A particle in a polyiamond of 41 triangles

·· ·· ▲A ▼B ▲C ▼D ▲E ▼F ▲G ▼H ··
·· ▲I ▼J ▲K ▼L ▲M ▼N ▲O ▼P ▲Q ▼R
▲S ▼T ▲U ▼V ▲W ▼X ▲Y ▼Z ▲a ▼b ▲c
▼d ·· ▼e ▲f ▼g ▲h ▼i ▲j ▼k ·· ··
·· ·· ·· ▼l ·· ·· ▲m ▼n ▲o ·· ··

These equilateral triangles of side 1 are joined along their common edges. Bound the lowest eigenvalue λ₁ of the continuum −∇² with hard walls. Which corners limit the accuracy?

Bounds are rounded outwards (lower ones down, upper ones up), and the tabulated levels μ are rounded down. Gaps come from the printed bounds.

The area is 41√3/4, so Faber–Krahn gives λ₁ ≥ 1.023. Along the three lattice directions, chord lengths ℓ are at most (6, 5, 5) in X; (5, 5, 5) in M; (6, 5, 4) in W and Y. Each chord costs at least π²/ℓ², |∇ψ|² is 2/3 of the three squared derivatives' sum, and no triangle, listed or not, has a smaller Σ1/ℓ² than the first, so λ₁ ≥ (2π²/3)(1/36 + 1/25 + 1/25) ≥ 0.7091.

Crouzeix–Raviart functions are linear on each triangle and match only at edge midpoints. Their lowest level μ obeys μu = 16u − 4s, where s sums u over the other edges of an edge's two triangles. By Collatz–Wielandt, the largest s/u for any positive u on the 50 inner edges bounds μ from below:

edge | u | s | s/u ≤
AB | 15 | 26 + 29 = 55 | 3.667
AJ | 26 | 15 + 27 + 52 = 94 | 3.616
BC | 29 | 15 + 33 + 58 = 106 | 3.656
CD | 33 | 29 + 58 + 35 = 122 | 3.697
CL | 58 | 29 + 33 + 70 + 82 = 214 | 3.690
DE | 35 | 33 + 34 + 63 = 130 | 3.715
EF | 34 | 35 + 63 + 26 = 124 | 3.648
EN | 63 | 35 + 34 + 85 + 79 = 233 | 3.699
FG | 26 | 34 + 19 + 42 = 95 | 3.654
GH | 19 | 26 + 42 = 68 | 3.579
GP | 42 | 26 + 19 + 66 + 45 = 156 | 3.715
IJ | 27 | 26 + 21 + 52 = 99 | 3.667
IT | 21 | 27 + 17 + 34 = 78 | 3.715
JK | 52 | 26 + 27 + 70 + 68 = 191 | 3.674
KL | 70 | 58 + 52 + 68 + 82 = 260 | 3.715
KV | 68 | 52 + 70 + 56 + 74 = 252 | 3.706
LM | 82 | 58 + 70 + 85 + 92 = 305 | 3.720
MN | 85 | 63 + 82 + 92 + 79 = 316 | 3.718
MX | 92 | 82 + 85 + 86 + 89 = 342 | 3.718
NO | 79 | 63 + 85 + 66 + 79 = 293 | 3.709
OP | 66 | 42 + 79 + 79 + 45 = 245 | 3.713
OZ | 79 | 79 + 66 + 82 + 66 = 293 | 3.709
PQ | 45 | 42 + 66 + 22 + 36 = 166 | 3.689
QR | 22 | 45 + 36 = 81 | 3.682
Qb | 36 | 45 + 22 + 44 + 22 = 133 | 3.695
ST | 17 | 21 + 5 + 34 = 60 | 3.530
Sd | 5 | 17 | 3.400
TU | 34 | 21 + 17 + 56 + 31 = 125 | 3.677
UV | 56 | 68 + 34 + 31 + 74 = 207 | 3.697
Ue | 31 | 34 + 56 + 24 = 114 | 3.678
VW | 74 | 68 + 56 + 86 + 64 = 274 | 3.703
WX | 86 | 92 + 74 + 64 + 89 = 319 | 3.710
Wg | 64 | 74 + 86 + 39 + 39 = 238 | 3.719
XY | 89 | 92 + 86 + 82 + 70 = 330 | 3.708
YZ | 82 | 79 + 89 + 70 + 66 = 304 | 3.708
Yi | 70 | 89 + 82 + 42 + 46 = 259 | 3.700
Za | 66 | 79 + 82 + 44 + 38 = 243 | 3.682
ab | 44 | 36 + 66 + 38 + 22 = 162 | 3.682
ak | 38 | 66 + 44 + 30 = 140 | 3.685
bc | 22 | 36 + 44 = 80 | 3.637
ef | 24 | 31 + 39 + 17 = 87 | 3.625
fg | 39 | 64 + 24 + 17 + 39 = 144 | 3.693
fl | 17 | 24 + 39 = 63 | 3.706
gh | 39 | 64 + 39 + 42 = 145 | 3.718
hi | 42 | 70 + 39 + 46 = 155 | 3.691
ij | 46 | 70 + 42 + 30 + 26 = 168 | 3.653
jk | 30 | 38 + 46 + 26 = 110 | 3.667
jn | 26 | 46 + 30 + 10 + 10 = 96 | 3.693
mn | 10 | 26 + 10 = 36 | 3.600
no | 10 | 26 + 10 = 36 | 3.600

So μ ≥ 16 − 4×305/82 = 46/41, from LM. Liu's bound 1/λ₁ ≤ 1/μ + (0.1893h)² allows for what such functions miss on triangles of side h. With h = 1 it gives λ₁ ≥ 1.078. From above, take a continuous piecewise linear ψ with these values on the lattice with h = 1/2, where dots lie on the wall:

             ·   ·   ·   ·   ·   ·   ·   ·   ·
           ·   4   6   7   7   6   4   2   ·
         ·   5  10  12  13  13  10   6   ·   ·   ·
       ·   5  11  15  17  17  15  11   6   2   ·
     ·   4   9  14  18  19  18  15  10   5   ·
   ·   2   6  11  15  17  17  15  11   6   2   ·
 ·   0   ·   6  10  13  14  13  10   6   ·   ·   ·
   ·   ·   ·   4   7   7   7   7   5   ·
     ·       ·   2   ·   ·   ·   2   ·
               ·   ·       ·   0   0   ·
                 ·       ·   ·   ·   ·   ·

With Σψ² = 6337 and Σψψ′ = 17445 over neighbouring pairs, λ₁ ≤ 32(19011 − 17445)/(19011 + 17445) ≤ 1.375. On finer meshes, the same two methods give:

h | edges | μ | lower | upper | gap/upper | time
1/2 | 223 | 1.2642 | 1.250 | 1.363 | 8.3% | 10 ms
1/4 | 938 | 1.289 | 1.285 | 1.325 | 3.0% | 20 ms
1/8 | 3844 | 1.298 | 1.297 | 1.312 | 1.1% | 80 ms
1/16 | 15560 | 1.3019 | 1.3016 | 1.3070 | 0.41% | 0.8 s (also bounding λ₂ to λ₅)

The finest mesh also proves λ₂ ≥ ρ = 2.76. For a normalized trial state u of energy Λ < ρ and a field σ with div σ = −Λu, let η² = ∫|σ − ∇u|². Lehmann–Goerisch gives 1/λ₁ ≤ 1/Λ + ρη²/(Λ²(ρ − Λ)).

degree | triangles | η² | lower | upper Λ | gap/upper | time
2 | 164 | 0.0093 | 1.293 | 1.311 | 1.4% | 10 ms
4 | 164 | 0.0023 | 1.3014 | 1.3058 | 0.34% | 20 ms
2 | 296, graded | 0.00133 | 1.3029 | 1.3055 | 0.20% | 20 ms
4 | 428, graded | 1.1×10⁻⁵ | 1.304302 | 1.3043233 | 0.0016% | 50 ms

At a corner of angle θ, ψ grows as r to the power 180°/θ. With degree 4 and no grading, the small triangles that touch singular corners hold these shares of η²:

corner shared by | angle | exponent | share
GHPQR | 300° | 3/5 | 34.5%
hijmn | 300° | 3/5 | 30.2%
STUde | 300° | 3/5 | 18.3%
fghl | 240° | 3/4 | 6.6%
abck | 240° | 3/4 | 5.6%
QRbc | 240° | 3/4 | 2.7%
jkno | 240° | 3/4 | 1.7%
the other two together | – | – | 0.1%

The rest of the mesh holds 0.3%.